Order of two Bloch levels at Γ in a body-centred cubic lattice with space group I4₁32

A particle in the infinite continuum has H = −∇² + V, with

V = 0.4 C₁ − 0.8 C₂
C₁ = sin(x + y) + sin(x − y) + cyclic
C₂ = sin 2x sin 2y sin 2z

Lengths are in units of a/2π and energies of (2πħ/a)²/2m, for a cube of side a. Reciprocal vectors G = (h, j, l) have integer entries with h + j + l even, and |G|² = h² + j² + l².

At Bloch vector k = (0, 0, 0), sector A is even under (x, y, z) → (x, −y, −z + π), and odd under (y + 3π/2, x + π/2, −z + π/2). Sector B is even under (x + 3π/2, z + π/2, −y + π/2), and odd under (−x, −y + π, z). Bound their lowest levels, E_A and E_B, and Δ = E_B − E_A. “+ cyclic” adds the two images, under x → y → z → x, of all the terms before it in its sum.

Bounds are rounded outwards (lower ones down, upper ones up), and each term in a sum's upper bound is rounded up. Percentages, and bounds on Δ for this V, come from the printed numbers.

Term by term V ≥ −(0.4×6 + 0.8×1) = −3.2, and subdividing the cell proves V ≥ v = −1.39.

Sector A has symmetrized waves of kinetic energy 2, 4, 4, …, of which eight are needed.

function | kinetic energy t | mean square
f₁ = cos x sin z − sin y cos z | 2 | 1/2
f₂ = cos 2x + cos 2y | 4 | 1
f₃ = cos 2z | 4 | 1/2
f₄ = sin 2x cos y sin z − sin x sin 2y cos z | 6 | 1/4
f₅ = cos 2x cos 2z − cos 2y cos 2z | 8 | 1/2
f₆ = sin 3x sin 2y cos z + sin 2x cos 3y sin z | 14 | 1/4
f₇ = sin 2x cos y sin 3z + sin x sin 2y cos 3z | 14 | 1/4
f₈ = sin 3x sin 2y cos 3z − sin 2x cos 3y sin 3z | 22 | 1/4

C₁f₁ = (1/2) f₂ − f₃ + f₄ − (1/2) f₅
C₂f₁ = −(1/4) f₄ + (1/4) f₆ − (1/4) f₇ − (1/4) f₈
Vf₁ = 0.2 f₂ − 0.4 f₃ + 0.6 f₄ − 0.2 f₅ − 0.2 f₆ + 0.2 f₇ + 0.2 f₈

So f₁ has energy θ = 2, and squared couplings (after normalization) w₂ = 0.2²×2 = 0.08, w₃ = 0.4² = 0.16, w₄ = 0.6²/2 = 0.18, w₅ = 0.2² = 0.04, w₆ = 0.2²/2 = 0.02, w₇ = 0.2²/2 = 0.02 and w₈ = 0.2²/2 = 0.02. Orthogonal to f₁, H ≥ t + v ≥ 4 − 1.39 = 2.61. By the Schur complement, any E below 2.61 with Σ w/(t + v − E) ≤ θ − E is a lower bound. At E = 1.66 the sum is 0.24/0.95 + 0.18/2.95 + 0.04/4.95 + 0.04/10.95 + 0.02/18.95 ≤ 0.253 + 0.062 + 0.009 + 0.004 + 0.002 = 0.330, and θ − E = 0.34, so E_A ≥ 1.66. Temple's inequality, with variance Σw = 0.52 and the second level at least 2.61, gives 2 − 0.52/0.61 ≥ 1.14. V averages 0 in f₃, so f₁ + u f₃ has energy (2 − 0.8 u + 4 u²)/(1 + u²), and u = 0.19 gives E_A ≤ 1.93.

Sector B starts at t = 2, 6, 6, …, of which seven are needed.

function | t | mean square
g₁ = cos x cos y − sin x sin z | 2 | 1/2
g₂ = cos 2x cos y sin z | 6 | 1/8
g₃ = cos x sin 2y cos z − sin x sin y sin 2z | 6 | 1/4
g₄ = sin 2x cos 2y + sin 2x cos 2z | 8 | 1/2
g₅ = cos 3x sin 2y cos z + sin 3x sin y sin 2z | 14 | 1/4
g₆ = sin x sin 3y sin 2z + cos x sin 2y cos 3z | 14 | 1/4
g₇ = sin 3x sin 3y sin 2z − cos 3x sin 2y cos 3z | 22 | 1/4

C₁g₁ = 2 g₂ + g₃ + (1/2) g₄
C₂g₁ = −(1/4) g₃ + (1/4) g₅ + (1/4) g₆ + (1/4) g₇
Vg₁ = 0.8 g₂ + 0.6 g₃ + 0.2 g₄ − 0.2 g₅ − 0.2 g₆ − 0.2 g₇

Here θ = 2, and w₂ = 0.8²/4 = 0.16, w₃ = 0.6²/2 = 0.18, w₄ = 0.2² = 0.04, w₅ = 0.2²/2 = 0.02, w₆ = 0.2²/2 = 0.02 and w₇ = 0.2²/2 = 0.02. E must stay below 6 − 1.39 = 4.61. At E = 1.86 the sum is 0.34/2.75 + 0.04/4.75 + 0.04/10.75 + 0.02/18.75 ≤ 0.124 + 0.009 + 0.004 + 0.002 = 0.139, and θ − E = 0.14, so E_B ≥ 1.86. Temple's inequality, with variance Σw = 0.44, gives 2 − 0.44/2.61 ≥ 1.83. V averages 0 in g₃, so g₁ + u g₃ has energy (2 + 0.6 u + 3 u²)/(1 + 0.5 u²), and u = −0.15 gives E_B ≤ 1.96.

So far −0.07 ≤ Δ ≤ 0.3, which leaves the order open. Now let P project on a sector's n functions of least kinetic energy, listed above or not. Ritz's upper bound ignores the rest. Schur's lower bound keeps the couplings to them, but lowers V to −1.39 among them. Aronszajn's lowers W = V + 1.39 ≥ 0 to WP(PWP)⁻¹PW, and also bounds the second level, which Temple's inequality needs.

sector | n | Ritz (upper) | Schur | Aronszajn | Temple | (upper − best lower)/splitting | time
A | 1 | 2.00 | 1.67 | 1.72 | 1.14 | 378% | 4 ms
A | 3 | 1.887 | 1.808 | 1.814 | 1.738 | 99% | 4 ms
A | 7 | 1.8364 | 1.8305 | 1.8306 | 1.8039 | 7.8% | 4 ms
A | 17 | 1.8325 | 1.8312 | 1.8312 | 1.8216 | 1.8% | 5 ms
A | 40 | 1.8313380 | 1.8313317 | 1.8313317 | 1.8312432 | 0.0085% | 9 ms
A | 96 | 1.83133203 | 1.83133201 | 1.83133201 | 1.83133159 | 2.7×10⁻⁵% | 24 ms
B | 1 | 2.00 | 1.86 | 1.87 | 1.83 | 176% | 5 ms
B | 4 | 1.917 | 1.902 | 1.903 | 1.887 | 19% | 5 ms
B | 9 | 1.9099 | 1.9048 | 1.9049 | 1.8930 | 6.8% | 5 ms
B | 20 | 1.9064 | 1.9053 | 1.9053 | 1.9009 | 1.5% | 6 ms
B | 44 | 1.905383 | 1.905371 | 1.905371 | 1.905293 | 0.016% | 11 ms
B | 107 | 1.90537226 | 1.90537225 | 1.90537224 | 1.90537211 | 1.4×10⁻⁵% | 32 ms

Hence 0.07404022 ≤ Δ ≤ 0.07404025, and A is lower. Among all the levels at this k (uncertified), E_A is shared by bands 5 and 6 and E_B is shared by bands 7 to 9.

First-order perturbation theory gives Δ = 0, missing the splitting. Second order gives 2 − 0.24/2 − 0.18/4 − 0.04/6 − 0.04/12 − 0.02/20 ≈ 1.8240 for A, which is provably too low, by about 9.9% of |Δ|. For B it gives 2 − 0.34/4 − 0.04/6 − 0.04/12 − 0.02/20 ≈ 1.9040, which is provably too low, by about 1.9% of |Δ|.

By Hellmann–Feynman, ⟨C⟩ is a level's slope in that term's amplitude. Every term has mean 0 in f₁ and g₁. The means in the converged states are uncertified, and the last column is proved.

term | mean in state A | in state B | Δ without the term
C₁ | −0.72 | −0.37 | [−0.000001, 0.000001]
C₂ | 0.04 | 0.05 | [0.0756, 0.0757]